Temple and Schur bounds for Cr₃ as a triangle

All 3 sites are Cr³⁺ (s = 3/2). H = Σ J Sᵢ·Sⱼ over 3 bonds (model values, cm⁻¹):
J = 21 on 2–3
J = 5 on 1–3
J = 3 on 1–2
Bound E(S), the lowest energy of total spin S, and find the ground state's spin.

Bounds are rounded outwards (lower ones down, upper ones up), and the terms of Schur's sum are rounded up. Errors and differences come from the printed numbers.

With S(…) summing spins, H is H₀ = 21 S₂·S₃ + 3 S₁·S(2,3) plus V = 2 S₁·S₃. If S(2,3) has spin a, H₀ has Kambe's levels ε = 9 a(a+1) + 1.5 S(S+1) − 84.375. Also 2 S₁·S₃ ≥ −2×(3/2)×(3/2 + 1) = −7.5.

By Weyl, a sector's nth level is at least its nth ε − 7.5; ρ is this bound for n = 2. Its first Kambe state has ⟨H⟩ = η ≥ E, where each bond of V adds J × projection factors × the dot product of the groups it joins. V's squared elements w to other states follow from 6j symbols, and only nonzero ones are listed. Temple gives E ≥ η − Σw/(ρ − η) if η < ρ. The Schur complement gives E ≥ L if L < ρ and Σ w/(ε − 7.5 − L) ≤ η − L.

S = 3/2, 4 multiplets: a = 0 at ε = −78.75, 1 at −60.75, 2 at −24.75, 3 at 29.25.
  η = −78.75 + 0 = −78.75, and ρ = −68.25.
  To a = 1 at −60.75: w = 2²×75/16 = 18.75
  Temple: E ≥ −78.75 − 18.75/10.5 ≥ −80.54.
  Schur: L = −80.31 works, as 18.75/12.06 ≤ 1.55473 ≤ 1.56.

S = 1/2, 2 multiplets: a = 1 at ε = −65.25, 2 at −29.25.
  η = −65.25 + 2×(1/2)×(−5/2) = −67.75, and ρ = −36.75.
  To a = 2 at −29.25: w = 2²×3/4 = 3
  Temple: E ≥ −67.75 − 3/31 ≥ −67.85.
  Schur: L = −67.85 works, as 3/31.1 ≤ 0.097 ≤ 0.1.

Diagonalization certifies −79.79954 ≤ E(3/2) ≤ −79.79953. Errors from that upper end, relative to η − E ≈ −78.75 + 79.79953 = 1.04953, with Schur and Ritz keeping the lowest Kambe states exactly:
  Weyl: ≥ −86.25 (615%)
  Temple: ≥ −80.54 (71%)
  1 state: ≥ −80.31 (49%), ≤ −78.75 (100%)
  2 states: ≥ −79.80051 (0.093%), ≤ −79.789 (1.0%)
  3 states: ≥ −79.79954 (<0.01%), ≤ −79.79953 (<0.01%)
With the true second level, about −60.9838, in place of ρ, Temple's formula would give −78.75 − 18.75/17.7662 ≈ −79.8054, an error of 0.56%.

For other spins Weyl gives E(5/2) ≥ −60.75 from a = 1, E(7/2) ≥ −14.25 from a = 2, E(9/2) ≥ 53.25 from a = 3. So S = 3/2 is lowest, by between −67.85 + 79.79953 = 11.94953 and −67.75 + 79.79954 = 12.04954 cm⁻¹.